Certified bond orders and spin densities of a nine-site piece of the triangular lattice in the Hubbard model

The sites, with one orbital each, lie on a triangular grid:

   1       2
 3   4   5   6   7
   8       9

The 12 nearest-neighbour bonds are 3–4–5–6–7, 1–3, 1–4, 2–5, 2–6, 3–8, 4–8, 5–9 and 6–9. The Hamiltonian is H = −t Σ hᵢⱼ + Σ εᵢnᵢ + U Σ nᵢ↑nᵢ↓, where hᵢⱼ = Σσ (c†ᵢσ cⱼσ + h.c.) hops along a bond. Here t = 1 and U = 4, so energies are in units of t. The site energy εᵢ is 2 on site 5, and 0 elsewhere.

Consider the lowest state of this finite lattice model with eight electrons and total spin S = Sᶻ = 1, or the equal mixture if there are several. We bound its expectation values of 12 local operators X, such as h₂₆, Sᶻ₇, n₅↑n₅↓ and S₁·S₃. A bond's order is ⟨hᵢⱼ⟩/2.

Bounds are rounded outwards (lower ones down, upper ones up, after a tiny safety margin that can shift even round values). Ratios and percentages come from the printed numbers.

The one-electron levels are −2.721, −2.230, −0.201, 0 (twice), 0.817, 1.492, 1.728 and 3.115, so eight free electrons leave an open shell, with two in the two orbitals at 0. A Lanczos vector of spin 1 over 10,584 determinants shows that the lowest triplet has ⟨H⟩ ≤ −5.7339, against −5.0835 for the best determinant found, a correlation energy of 0.6504. So that triplet's ⟨X⟩ lies between the least and greatest values over all moments that obey its ceiling on ⟨H⟩, make ⟨A†B⟩ a positive semidefinite matrix, and have ⟨A†Z⟩ = 0 for Z = Σnᵢ − 8 and the total Sᶻ − 1 and S⁺. They are also invariant under the four permutations of the sites that preserve H. A and B run over 1, cᵢσ, nᵢ, nᵢ↑nᵢ↓, cᵢ↑cᵢ↓ and the spins Sᵢ and the families below, together with adjoints, spin-rotated images and i ↔ j.

level | added | moments | ⟨H⟩ ≥ | room under the ceiling | room/correlation energy | seconds for all X
1 | nᵢ↓cᵢ↑ on the 9 sites | 448 | −6.8578 | 1.1239 | 173% | 4.2
2 | Sᶻᵢcⱼ↑ + S⁻ᵢcⱼ↓ on the 12 bonds | 1056 | −6.1000 | 0.3661 | 56% | 25
3 | Sᶻᵢcₖ↑ + S⁻ᵢcₖ↓ on the 11 pairs i, k two bonds apart | 1982 | −5.9080 | 0.1741 | 27% | 110
4 | stationarity conditions, ⟨[H, A†B]⟩ = 0, true of any eigenstate, for A and B of the form cᵢ↑ or nᵢ↓cᵢ↑ | 2108 | −5.9046 | 0.1707 | 26% | 160

Each end of each interval on ⟨X⟩ has its own verified certificate.

X | free electrons | level 1 | level 2 | level 3 | level 4 | symmetry-averaged trial state
h₁₃ | 0.962 | [−0.10, 1.38] | [0.30, 1.21] | [0.489, 1.137] | [0.513, 1.105] | 0.851
h₁₄ | 0.946 | [−0.13, 1.35] | [0.20, 1.13] | [0.338, 1.047] | [0.369, 1.005] | 0.785
h₂₅ | 0.884 | [−0.02, 1.28] | [0.32, 1.08] | [0.463, 0.998] | [0.530, 0.931] | 0.722
h₂₆ | 0.911 | [−0.02, 1.35] | [0.32, 1.18] | [0.454, 1.088] | [0.514, 1.016] | 0.864
h₃₄ | 1.197 | [−0.50, 1.79] | [−0.05, 1.51] | [0.055, 1.272] | [0.132, 1.244] | 0.321
h₂₆ − h₃₄ | −0.286 | [−1.33, 1.52] | [−0.86, 1.02] | [−0.593, 0.895] | [−0.541, 0.792] | 0.543
Sᶻ₆ | 0.000 | [−0.31, 0.45] | [−0.28, 0.29] | [−0.265, 0.176] | [−0.245, 0.132] | −0.105
Sᶻ₇ | 0.000 | [−0.31, 0.51] | [−0.31, 0.50] | [−0.229, 0.489] | [−0.220, 0.471] | 0.383
n₅↑n₅↓ | 0.036 | [−0.01, 0.28] | [−0.001, 0.133] | [0.000, 0.094] | [0.005, 0.070] | 0.028
n₆↑n₆↓ | 0.199 | [−0.01, 0.48] | [0.00, 0.30] | [0.026, 0.232] | [0.050, 0.184] | 0.106
S₁·S₃ | −0.087 | [−0.74, 0.74] | [−0.51, 0.11] | [−0.433, −0.004] | [−0.426, −0.010] | −0.363
S₃·S₄ | −0.134 | [−0.73, 0.73] | [−0.50, 0.20] | [−0.357, 0.181] | [−0.353, 0.177] | 0.096

No level proves that ⟨h₂₆⟩ > ⟨h₃₄⟩, that the interaction lowers ⟨S₁·S₃⟩ or that the spin density on site 6 is negative, as in the trial state. Subtracting level 4's intervals of h₂₆ and h₃₄ would give [−0.730, 0.884], 1.21 times as wide as bounding the difference itself. Stationarity narrows the intervals by 1% for S₃·S₄ up to 35% for n₆↑n₆↓.

A worse trial state raises the ceiling. At level 3 the interval for h₃₄ then grows like this:

ceiling raised by | room | interval | width/√room
0 | 0.1741 | [0.055, 1.272] | 2.9
0.2 | 0.3741 | [−0.093, 1.523] | 2.6
0.5 | 0.6741 | [−0.262, 1.709] | 2.4
3 | 3.1741 | [−1.423, 2.001] | 1.9

From the first row to the third, the width goes as the room to the power 0.36.